Four strictly correlated electrons in a row of three model atoms

On a continuous line, the density ρ is a sum of normalized peaks, with weights 1 for exp(−|x|), 1.5 for exp(−1.5|x − 3|) and 1.5 for exp(−1.5|x − 9|). Pairs at distance d repel with w = exp(−d/4). V is the least mean repulsion of any plan, a joint distribution of the four positions with density ρ.

Bounds on the repulsion are rounded outwards (lower ones down, upper ones up), but the terms of a sum to the nearest. Gaps come from the printed numbers.

Let N(x) be the mean number to the left of x. For falling, convex w, Seidl's plan is optimal (Colombo, De Pascale and Di Marino): draw t uniformly from (0, 1), and put the electrons where N(x) = t, t + 1, t + 2 and t + 3. It keeps the count in every interval as steady as whole numbers allow. Here the electrons' territories meet at x = 1.64, 3.30 and 8.73.

To bound its energy, cut t into K equal slices. Since w is convex, a pair's mean repulsion in a slice is at least w at its mean distance (Jensen), and at most the chord of w there, drawn across all distances that the positions' ranges allow (w at the least, if they are unbounded). For K = 5, with the chords from unrounded positions:
t | ranges of the positions | mean positions | repulsion ≥ | ≤
0 to 0.2 | −∞ to −0.93, 1.64 to 2.27, 3.30 to 3.64, 8.73 to 8.95 | −1.923, 1.985, 3.453, 8.848 | 0.3764 + 0.2608 + 0.0677 + 0.6928 + 0.1798 + 0.2596 ≥ 1.837 | 2.104
0.2 to 0.4 | −0.93 to −0.24, 2.27 to 2.64, 3.64 to 4.38, 8.95 to 9.15 | −0.543, 2.469, 3.944, 9.048 | 0.4710 + 0.3257 + 0.0909 + 0.6916 + 0.1931 + 0.2792 ≥ 2.051 | 2.070
0.4 to 0.6 | −0.24 to 0.20, 2.64 to 2.88, 4.38 to 7.66, 9.15 to 9.42 | −0.018, 2.767, 6.031, 9.275 | 0.49845 + 0.22041 + 0.09795 + 0.44220 + 0.19652 + 0.44441 ≥ 1.899 | 2.015
0.6 to 0.8 | 0.20 to 0.79, 2.88 to 3.07, 7.66 to 8.39, 9.42 to 9.88 | 0.469, 2.977, 8.091, 9.624 | 0.5342 + 0.1487 + 0.1014 + 0.2785 + 0.1898 + 0.6816 ≥ 1.934 | 1.950
0.8 to 1 | 0.79 to 1.64, 3.07 to 3.30, 8.39 to 8.73, 9.88 to ∞ | 1.21, 3.18, 8.57, 10.55 | 0.6111 + 0.1588 + 0.0968 + 0.2599 + 0.1584 + 0.6096 ≥ 1.894 | 2.107

Averaging over the slices, with the last upper bound standing for V in gap/V:
K | V ≥ | V ≤ | gap/V | time
1 | 1.83 | 3.70 | 97% | 0.01 s
2 | 1.92 | 2.37 | 23% | 0.02 s
5 | 1.9230 | 2.0492 | 6.5% | 0.04 s
20 | 1.9350 | 1.9527 | 0.91% | 0.1 s
100 | 1.93640 | 1.93862 | 0.11% | 0.5 s
500 | 1.93658 | 1.93689 | 0.016% | 2 s

The dual certificate is the Kantorovich potential u, whose slope at x is the leftward force from the other electrons when one is at x. With u(−∞) = 0, uncertified and from unrounded positions:
x | ρ | N(x) | the others | u′ | u
−3 | 0.025 | 0.025 | 1.7, 3.3, 8.8 | 0.14 | 0.57
−2 | 0.068 | 0.068 | 1.9, 3.4, 8.8 | 0.18 | 0.73
−1 | 0.19 | 0.186 | 2.2, 3.6, 8.9 | 0.21 | 0.92
0 | 0.51 | 0.508 | 2.8, 6.4, 9.3 | 0.20 | 1.14
1 | 0.24 | 0.853 | 3.1, 8.5, 10.1 | 0.21 | 1.34
2 | 0.32 | 1.100 | −1.6, 3.4, 8.9 | 0.12 | 1.53
3 | 1.2 | 1.725 | 0.5, 8.2, 9.7 | −0.02 | 1.61
4 | 0.26 | 2.324 | −0.4, 2.5, 9.1 | −0.18 | 1.47
5 | 0.062 | 2.461 | −0.1, 2.7, 9.2 | −0.12 | 1.31
6 | 0.026 | 2.499 | 0.0, 2.8, 9.3 | −0.06 | 1.22
7 | 0.059 | 2.535 | 0.1, 2.8, 9.3 | 0.01 | 1.20
8 | 0.25 | 2.667 | 0.4, 2.9, 9.5 | 0.06 | 1.23
9 | 1.1 | 3.250 | −0.7, 2.4, 3.8 | −0.14 | 1.24
10 | 0.25 | 3.833 | 0.9, 3.1, 8.5 | −0.24 | 1.03
11 | 0.056 | 3.963 | 1.5, 3.2, 8.7 | −0.20 | 0.81

Moving the peaks, with their shapes fixed (K = 200):
centres | V ≥ | V ≤
0, 1.5, 4.5 | 3.0241 | 3.0255
0, 2.25, 6.75 | 2.3905 | 2.3917
0, 4.5, 13.5 | 1.37799 | 1.37882
0, 6, 18 | 1.07953 | 1.08038